Is there a complete gap above band 4 of a body-centred tetragonal lattice with space group I4₁/amd?

An atom in the infinite continuum has H = −∇² + V with

V = −1.5 (cos x cos z − sin y sin z) − 4 cos x sin y sin 2z.

The coordinates are the phases bᵢ·r of the conventional cell's reciprocal basis, so ∇² = ∂x² + ∂y² + 0.25∂z², with energies in units of ħ²b₁²/2m. Reciprocal vectors G = (h, j, l) have integer entries with h + j + l even, and |G|² = h² + j² + 0.25l². Bound Δ = min E₅(k) − max E₄(k), over the whole Brillouin zone of the primitive cell.

Bounds are rounded outwards (lower ones down, upper ones up), and squared distances are rounded up. Percentages and bounds on Δ come from the printed numbers, unless marked “before rounding” or “by slope”.

Term by term V ≥ −(1.5×2 + 4×1) = −7, and subdividing the cell proves V ≥ v = −4.15. Treated as separate oscillators (uncertified), the wells give Δ ≈ 2.4.

well at (in units of π) | per primitive cell | V | curvatures κ | quanta √(2κ) | lowest level
(0, 1/2, 0.21) | 4 | −4.14 | 2.95, 3.93, 5.05 | 2.43, 2.80, 3.18 | 0.07

Symmetry and time reversal leave 1/16 of the zone, a polyhedron with corners Γ = (0, 0, 0), (0, 0, 1), (5/8, 0, 0), (3/8, 0, 1), (1/2, 1/2, 0), (5/8, 3/8, 0), (3/8, 3/8, 1) and (1/2, 1/2, 1/2), where |k|² ≤ 9/16. Plane waves up to a cutoff give upper bounds. On the rest H(k) ≥ d(G) = (|G| − |k|max)² − 4.15. If every d exceeds 0.6, subtracting Σ V|G⟩⟨G|V/(d − 0.6) over them (Schur) gives a lower matrix, whose levels below 0.6 are lower bounds at every k. Where a coarse search puts the edges, the two matrices give:

G² up to | waves | least d | E₄ at (0, 0, 1/2) | E₅ at (1/4, 1/4, 0)
3.25 | 31 | (√4 − 0.750)² − 4.15 ≈ −2.6 | ≤ −0.119, no lower bound | ≤ 0.537, no lower bound
6 | 69 | (√7.25 − 0.750)² − 4.15 ≈ −0.4 | ≤ −0.357, no lower bound | ≤ 0.433, no lower bound
10 | 131 | (√11 − 0.750)² − 4.15 ≈ 2.4 | [−0.510, −0.436] | [0.343, 0.360]
16 | 265 | (√17 − 0.750)² − 4.15 ≈ 7.2 | [−0.4521, −0.4501] | [0.3546, 0.3558]
22 | 445 | (√23.25 − 0.750)² − 4.15 ≈ 12.4 | [−0.451024, −0.450959] | [0.355205, 0.355227]

With 445 waves, the symmetry points and corners show that Δ ≤ 0.398 + 0.455 = 0.853:

k | levels for V = 0 | lower bands, roughly | E₄ | E₅
Γ | 0, 1 (×2), 5/4 (×8) | −0.95, −0.59, −0.46 | [−0.457, −0.456] | [0.532, 0.533]
(0, 0, 1) | 1/4 (×2), 1 (×4) | −0.81, −0.81, −0.46 | [−0.456, −0.455] | [0.438, 0.439]
(1/2, 0, 1/2) | 5/16 (×2), 13/16 (×2), 21/16 (×4) | −0.82, −0.68, −0.61 | [−0.460, −0.458] | [0.514, 0.515]
(1/2, 1/2, 0) | 1/2 (×2), 3/4 (×4) | −0.67, −0.67, −0.63 | [−0.631, −0.630] | [0.397, 0.398]
(1/2, 1/2, 1/2) | 9/16 (×4), 17/16 (×4) | −0.67, −0.67, −0.63 | [−0.632, −0.631] | [0.402, 0.403]
(5/8, 0, 0) | 0.39 (×3), 1.14 (×2) | −0.79, −0.72, −0.61 | [−0.455, −0.454] | [0.490, 0.491]
(5/8, 3/8, 0) | 17/32 (×4), 33/32 (×2) | −0.70, −0.70, −0.59 | [−0.594, −0.593] | [0.437, 0.438]

In between, use that H(k) − |k|² is affine in k. Cut the domain into five cells and freeze the four lowest states of each centre. Their top Ritz value is at least E₄ and convex in k, so the corners prove E₄ ≤ −0.002:

corners | top Ritz value there
Γ, (0, 0, 1), (3/8, 0, 1), (3/8, 3/8, 1) | −0.185, −0.355, −0.378, −0.410
Γ, (1/2, 1/2, 0), (5/8, 3/8, 0), (1/2, 1/2, 1/2) | −0.002, −0.594, −0.536, −0.545
Γ, (5/8, 0, 0), (3/8, 0, 1), (3/8, 3/8, 1) | −0.172, −0.244, −0.353, −0.359
Γ, (5/8, 0, 0), (3/8, 3/8, 1), (1/2, 1/2, 1/2) | −0.135, −0.263, −0.418, −0.514
Γ, (5/8, 0, 0), (5/8, 3/8, 0), (1/2, 1/2, 1/2) | −0.105, −0.335, −0.507, −0.464

For E₅, cut the domain afresh, and in each cell add to the lower matrix a large multiple of the projector on the centre's four lowest states. That has rank four, so the least eigenvalue μ is still at most E₅. For any point c, μ − |k − c|² is concave in k, so its least value at the corners bounds the whole cell. With rounded entries this gives E₅ ≥ 0.146:

corners | μ there | c | squared distance to c | least difference
Γ, (0, 0, 1), (3/8, 0, 1), (3/8, 3/8, 1) | 0.421, 0.360, 0.466, 0.338 | (0.2, 0.2, 0.62) | 0.177, 0.117, 0.107, 0.098 | 0.240
Γ, (1/2, 1/2, 0), (5/8, 3/8, 0), (1/2, 1/2, 1/2) | 0.317, 0.372, 0.393, 0.341 | (0.24, 0.24, 0.24) | 0.130, 0.150, 0.181, 0.153 | 0.187
Γ, (5/8, 0, 0), (3/8, 0, 1), (3/8, 3/8, 1) | 0.331, 0.441, 0.469, 0.311 | (0.22, 0.18, 0.49) | 0.141, 0.257, 0.122, 0.128 | 0.183
Γ, (5/8, 0, 0), (3/8, 3/8, 1), (1/2, 1/2, 1/2) | 0.322, 0.404, 0.348, 0.324 | (0.25, 0.25, 0.27) | 0.144, 0.222, 0.165, 0.139 | 0.178
Γ, (5/8, 0, 0), (5/8, 3/8, 0), (1/2, 1/2, 1/2) | 0.294, 0.410, 0.392, 0.287 | (0.25, 0.25, 0.25) | 0.141, 0.219, 0.172, 0.141 | 0.146

Conversely, E₄ ≥ −0.451024 at (0, 0, 1/2) and E₅ ≤ 0.3306 at (11/32, 11/32, 0), found by the bisection below, so Δ ≤ 0.781624. The slack is the distance to that, as a share of its size. Now bisect the worst cell repeatedly, each half keeping its parent's bound if that is better. Here the corner values and distances aren't rounded. For comparison, the last column uses only that √(E + 4.15) has slope at most 1 in k, with at least as many cells.

cells | max E₄ ≤ | min E₅ ≥ | Δ ≥ | slack | time | Δ ≥, by slope
5 + 5 | −0.002 | 0.150 | 0.152 | 81% | 0.9 s | −3.408
8 + 8 | −0.146 | 0.188 | 0.334 | 57% | 1.7 s | −2.744
40 + 40 | −0.362 | 0.320 | 0.682 | 13% | 10 s | −1.207
200 + 200 | −0.434 | 0.330 | 0.764 | 2.3% | 45 s | −0.322
800 + 200 | −0.4493 | 0.3304 | 0.7797 | 0.25% | 68 s | 0.135

So 0.7797 ≤ Δ ≤ 0.781624, and the gap is complete. Before rounding, the cutoff's uncertainty in the two levels behind the upper bound makes up 5.2% of this interval. Discarding the cells whose bounds rule them out puts the minimum within 0.077 of (11/32, 11/32, 0), up to symmetry. The symmetry points and corners alone overestimate Δ by at least 0.397 + 0.454 − 0.7817 = 0.0693. The oscillator estimate is about 3.1 times the gap.

The same proof at other depths gives:

V scaled by | max E₄ | min E₅ | Δ
0.25 | [0.941, 0.966] | [0.841, 0.852] | [−0.125, −0.089]
0.5 | [0.547, 0.574] | [0.744, 0.746] | [0.170, 0.199]
0.75 | [0.075, 0.098] | [0.555, 0.558] | [0.457, 0.483]
1 | [−0.451024, −0.4493] | [0.3304, 0.3306] | [0.7797, 0.781624]

The gap opens between 0.25 and 0.5 times this depth.